Klein–Gordon levels of a spinless particle in the cut-off Coulomb potential, from both sides

In the continuum in three dimensions (ħ = c = 1, unit mass), (E − V)²ψ = (1 − ∇²)ψ with V = −2/(r + 10). Bound the lowest positive E for ℓ = 0, ℓ = 1 and ℓ = 2. Errors are relative to the binding energy 1 − E.

Bounds are rounded outwards (lower ones down, upper ones up). Errors come from the printed numbers.

In each sector, and for any φ(r), completing a square gives 1 − ∇² ≥ M = 1 + φ′ + (2ℓ + 2)φ/r − φ². A solution needs (E − V)² ≥ M somewhere, and V ≤ 0, so E ≥ inf L with L = V + √M. From above, a trial energy E < 1 is at or above the level once ⟨(E − V)²⟩ ≥ 1 + ⟨p²⟩ in some state, so any reduced radial function u gives E ≤ ⟨V⟩ + √(1 + ⟨p²⟩ − ⟨V²⟩ + ⟨V⟩²). From a simple start, and with coefficients from convex optimization, each step adds the term that does best and can be rounded and proved in interval arithmetic, with near ties going to the shorter formula. A few of the others, picked by rank, are compared with it, using unrounded and uncertified optima. The tables give L at a few radii, the lower bound's error, and the time to round and prove it. Errors are measured from the middle of a validated node count's interval.

Take ℓ = 0.
1. With φ = 0.2, M = 0.4/r + 0.96 and L ≥ 0.886, tightest at r ≈ 4.5.
2. Adding e^(−0.2r) removes 94% of the error. That gain would be 96% as large with r/√(100 + r²) and 57% with r/(2 + r). With φ = 0.29 − 0.279e^(−0.2r), M = 0.58/r + 0.9159 − 0.558e^(−0.2r)/r + 0.21762e^(−0.2r) − 0.077841e^(−0.4r) and L ≥ 0.89623, tightest at r ≈ 1.9 and 6.7.
3. Adding r/(100 + r²) removes 93% of the error. That gain would be 76% as large with r e^(−0.1r) and 7.4% with 1/(5 + r). With φ = 0.382 − 0.3774e^(−0.2r) − 1.3543r/(100 + r²), M = 0.764/r + 0.854076 − 0.7548e^(−0.2r)/r + 0.3638136e^(−0.2r) − 0.14243076e^(−0.4r) − 4.0629/(100 + r²) + 1.0346852r/(100 + r²) − 1.02222564r e^(−0.2r)/(100 + r²) + 0.87447151r²/(100 + r²)² and L ≥ 0.896783, tightest at r ≈ 4.5 and 9.9.
A node count gives 0.8968273 < E < 0.8968274.
step | L(1) | L(3.3) | L(6) | L(9.6) | L(20) | error | time
1 | 0.984 | 0.889 | 0.888 | 0.899 | 0.923 | 10% | 20 ms
2 | 0.89755 | 0.89650 | 0.89629 | 0.89697 | 0.9072 | 0.58% | 50 ms
3 | 0.897212 | 0.896795 | 0.896797 | 0.896784 | 0.89879 | 0.043% | 0.1 s
u = r e^(−0.21r) has ⟨p²⟩ = 0.0441, ⟨V⟩ ≈ −0.12276 and ⟨V²⟩ ≈ 0.01577, so the root is about 1.02147 and E ≤ 0.8988 (1.9%). u = r e^(−0.304√(r² + 36)) has ⟨p²⟩ ≈ 0.0452069, ⟨V⟩ ≈ −0.1252487 and ⟨V²⟩ ≈ 0.0162064, so the root is about 1.0220997 and E ≤ 0.896851 (0.023%). The Schrödinger level, near 0.897320 with its rest mass, is too high by about 0.48%.

Take ℓ = 1.
1. With φ = 0.23, M = 0.92/r + 0.9471 and L ≥ 0.9191, tightest at r ≈ 9.0.
2. Adding e^(−0.1r) removes 94% of the error. That gain would be 99% as large with r/√(100 + r²). With φ = 0.312 − 0.244e^(−0.1r), M = 1.248/r + 0.902656 − 0.976e^(−0.1r)/r + 0.176656e^(−0.1r) − 0.059536e^(−0.2r) and L ≥ 0.92385, tightest at r ≈ 7.3 and 17.
3. Adding r/(5 + r) removes 87% of the error. That gain would be 95% as large with r e^(−0.2r). With φ = 0.12 − 0.12e^(−0.1r) + 0.2162r/(5 + r), M = 0.48/r + 0.9856 − 0.48e^(−0.1r)/r + 0.0408e^(−0.1r) − 0.0144e^(−0.2r) + 1.081/(5 + r) − 0.051888r/(5 + r) + 0.051888r e^(−0.1r)/(5 + r) − 0.2162r/(5 + r)² − 0.04674244r²/(5 + r)² and L ≥ 0.924106, tightest at r ≈ 6.1 and 13.
A node count gives 0.9241438 < E < 0.9241439.
step | L(3) | L(6.5) | L(10) | L(15) | L(20) | error | time
1 | 0.9659 | 0.9222 | 0.9194 | 0.9242 | 0.9299 | 6.6% | 10 ms
2 | 0.93051 | 0.92390 | 0.92395 | 0.92389 | 0.92392 | 0.39% | 60 ms
3 | 0.924470 | 0.924108 | 0.924119 | 0.924123 | 0.924355 | 0.050% | 0.1 s
u = r² e^(−0.22r) has ⟨p²⟩ = 0.0484, ⟨V⟩ ≈ −0.098671 and ⟨V²⟩ ≈ 0.010232, so the root is about 1.023672 and E ≤ 0.92501 (1.1%). u = r² e^(−0.287√(r² + 64)) has ⟨p²⟩ ≈ 0.0492719, ⟨V⟩ ≈ −0.0999976 and ⟨V²⟩ ≈ 0.0103805, so the root is about 1.0241538 and E ≤ 0.924157 (0.017%).

Take ℓ = 2. As V ≥ −2/r, N = ½ + √(6.25 − 4) ≈ 2.00000 gives E ≥ N/√(N² + 4) ≥ 0.707 (406%).
1. With φ = 0.22, M = 1.32/r + 0.9516 and L ≥ 0.9392, tightest at r ≈ 13.
2. Adding e^(−0.1r) removes 97% of the error. That gain would be 98% as large with r/(25 + r²). With φ = 0.269 − 0.217e^(−0.1r), M = 1.614/r + 0.927639 − 1.302e^(−0.1r)/r + 0.138446e^(−0.1r) − 0.047089e^(−0.2r) and L ≥ 0.941949, tightest at r ≈ 8.7 and 17.
3. Adding 1/(10 + r) removes 54% of the error. That gain would be 57% as large with r e^(−0.05r). With φ = 0.32 − 0.077e^(−0.1r) − 2.039/(10 + r), M = 1.92/r + 0.8976 − 0.462e^(−0.1r)/r + 0.05698e^(−0.1r) − 0.005929e^(−0.2r) − 12.234/(r(10 + r)) + 1.30496/(10 + r) − 0.314006e^(−0.1r)/(10 + r) − 2.118521/(10 + r)² and L ≥ 0.942002, tightest at r ≈ 10 and 21.
A node count gives 0.94204763 < E < 0.94204764.
step | L(6) | L(10) | L(15) | L(21) | L(30) | error | time
1 | 0.9574 | 0.9410 | 0.9396 | 0.9427 | 0.9478 | 4.9% | 20 ms
2 | 0.942401 | 0.941969 | 0.941968 | 0.942038 | 0.943003 | 0.17% | 70 ms
3 | 0.942663 | 0.942003 | 0.942022 | 0.942003 | 0.942154 | 0.079% | 0.1 s
u = r³ e^(−0.22r) has ⟨p²⟩ = 0.0484, ⟨V⟩ ≈ −0.081276 and ⟨V²⟩ ≈ 0.006946, so the root is about 1.023748 and E ≤ 0.94248 (0.75%). u = r³ e^(−0.269√(r² + 100)) has ⟨p²⟩ ≈ 0.04826116, ⟨V⟩ ≈ −0.08166209 and ⟨V²⟩ ≈ 0.00693589, so the root is about 1.02371576 and E ≤ 0.9420537 (0.010%).

Without the node counts, the best bounds above put the steps from one of these levels to the next between 0.02725 and 0.02738, and between 0.01784 and 0.01795.